Is there a gap in a qubit chain with the moves 0001 ↔ 0010 ↔ 1000 and 0110 ↔ 1100?

Each site of an infinite chain has the states |0⟩, |1⟩, and H = Σhᵢ, where hᵢ acts on 4 consecutive sites as P₁ + P₂ + 2P₃, with orthogonal projectors on
P₁: |0001⟩ − 3|0010⟩ − |1000⟩
P₂: |0110⟩ − |1100⟩
P₃: the span of |0111⟩, |1110⟩, |1111⟩
Bound Δ, the infimum of the positive spectrum over all finite defects and domain walls between zero-energy states.

All bounds are rounded outwards (lower ones down, upper ones up).

The moves conserve the count N(1). Up to period 3, the repeating patterns on which no term acts are 0 and 01.

Upper bounds. H maps a finite defect in such patterns only to other shapes and positions of it, and any positive level among these is at least Δ (z is the Bloch phase per step, tried at ±1). A search of hundreds of defects for low levels gave these examples:
- …0101 10111 1010… and …0101 1100111 1010… form a closed class, which stays in place. On it 2H = [[13,−1], [−1,21]]. Here the lowest level is (17 − √17)/2 ≤ 6.439.
- …0101 1011 1010… and …0101 110011 1010… form a closed class, which stays in place. On it 2H = [[9,−1], [−1,17]]. Here the lowest level is (13 − √17)/2 ≤ 4.439.
- …000 1 000… only hops, in steps of 1. On it 11H = 11 − 3z − 3z⁻¹ + 3z² + 3z⁻² − z³ − z⁻³. At z = 1 this is 9/11.
- …000 11 000… reaches more than 1000 shapes. Keeping 3, 10, 40, 200, 1000 of them, always adding the narrowest neighbour (widths up to 4, 11, 41, 201, 1001), and minimizing ⟨H²⟩/⟨H⟩, which ignores zero modes, gives Δ ≤ 0.216, 0.0719, 0.0717, 0.0717, 0.0717, the last at z = 1.

On 5 sites, h₁+h₂ splits the strings on which it acts into connected classes:
00001 00010 00100 01000 10000: [[1,−3,0,−1,0], [−3,10,−3,3,−1], [0,−3,9,0,3], [−1,3,0,1,0], [0,−1,3,0,1]]/11, eigenvalues 0 (×3), 8/11, 14/11
00011 00101 00110 01100 10001 10010 11000: [[2,−6,0,0,−2,0,0], [−6,18,0,0,6,0,0], [0,0,11,−11,0,0,0], [0,0,−11,22,0,0,−11], [−2,6,0,0,4,−6,−2], [0,0,0,0,−6,18,6], [0,0,0,−11,−2,6,13]]/22, characteristic polynomial x³(484x⁴ − 1936x³ + 2757x² − 1642x + 338), eigenvalues 0 (×3), 0.455, 0.917, 1.08, 1.54
00111 (and 2 more with this spectrum): 2
01101 11001: [[1,−1], [−1,1]]/2, eigenvalues 0, 1
01110 (and 3 more with this spectrum): 4
10110 11100: [[1,−1], [−1,5]]/2, characteristic polynomial x² − 3x + 1, eigenvalues (3 − √5)/2, (3 + √5)/2

On 7 sites, h₁+h₂+h₃+h₄ has these lowest classes:
0000001 0000010 0000100 0001000 0010000 0100000 1000000: [[1,−3,0,−1,0,0,0], [−3,10,−3,3,−1,0,0], [0,−3,10,−3,3,−1,0], [−1,3,−3,11,−3,3,−1], [0,−1,3,−3,10,0,3], [0,0,−1,3,0,1,0], [0,0,0,−1,3,0,1]]/11, characteristic polynomial x³(11x − 8)(11x − 10)(11x² − 26x + 12), eigenvalues 0 (×3), (13 − √37)/11, 8/11, 10/11, (13 + √37)/11
the 21 strings connected to 0000011: eigenvalues 0 (×5), 0.0107, 0.170, 0.530, 0.577, …
the 32 strings connected to 0000111: eigenvalues 0 (×4), 0.0217, 0.0927, 0.174, 0.218, …
the 19 strings connected to 0001111: eigenvalues 0, 0.159, 0.249, 0.268, 0.413, …
0011101 (and 12 more with this spectrum): 4
0100111 (and 3 more with this spectrum): 2
0101101 0111001 (and 2 more with this spectrum): [[1,−1], [−1,9]]/2, characteristic polynomial x² − 5x + 2, eigenvalues (5 − √17)/2, (5 + √17)/2
0110111 1100111: [[5,−1], [−1,5]]/2, eigenvalues 2, 3
1011011 1110011: [[1,−1], [−1,5]]/2, characteristic polynomial x² − 3x + 1, eigenvalues (3 − √5)/2, (3 + √5)/2
1110110 1111100: [[5,−1], [−1,13]]/2, characteristic polynomial x² − 9x + 16, eigenvalues (9 − √17)/2, (9 + √17)/2

Lower bounds. Let εₘ be the least nonzero level of m consecutive terms with open ends. Terms more than 3 apart commute, so their products are ≥ 0, and ‖h‖ ≤ 2. Squaring the block and adding its translates, as Knabe did, then gives Δ ≥ (mεₘ − 3² × 2)/(m − 3), which no length below makes positive. A semidefinite program also looks for a γ for which H² − γH splits into positive m-term pieces and positive distant products, so Δ ≥ γ.
m | largest matrix | εₘ ≥ | in the class of | unknowns in the program | γ | seconds
4 | 32 | 0.0106 | 0000011 | 131 | fails (≈ −0.92) | 0.07
5 | 60 | 0.0000002 | 00000111 | 768 | fails (≈ −0.82) | 0.3
6 | 122 | 0.0000005 | 000001111 | – | not run | 0.03
7 | 237 | 0.000002 | 0000001111 | – | not run | 0.1

So Δ ≤ 0.0717, and none of these lower bounds is positive.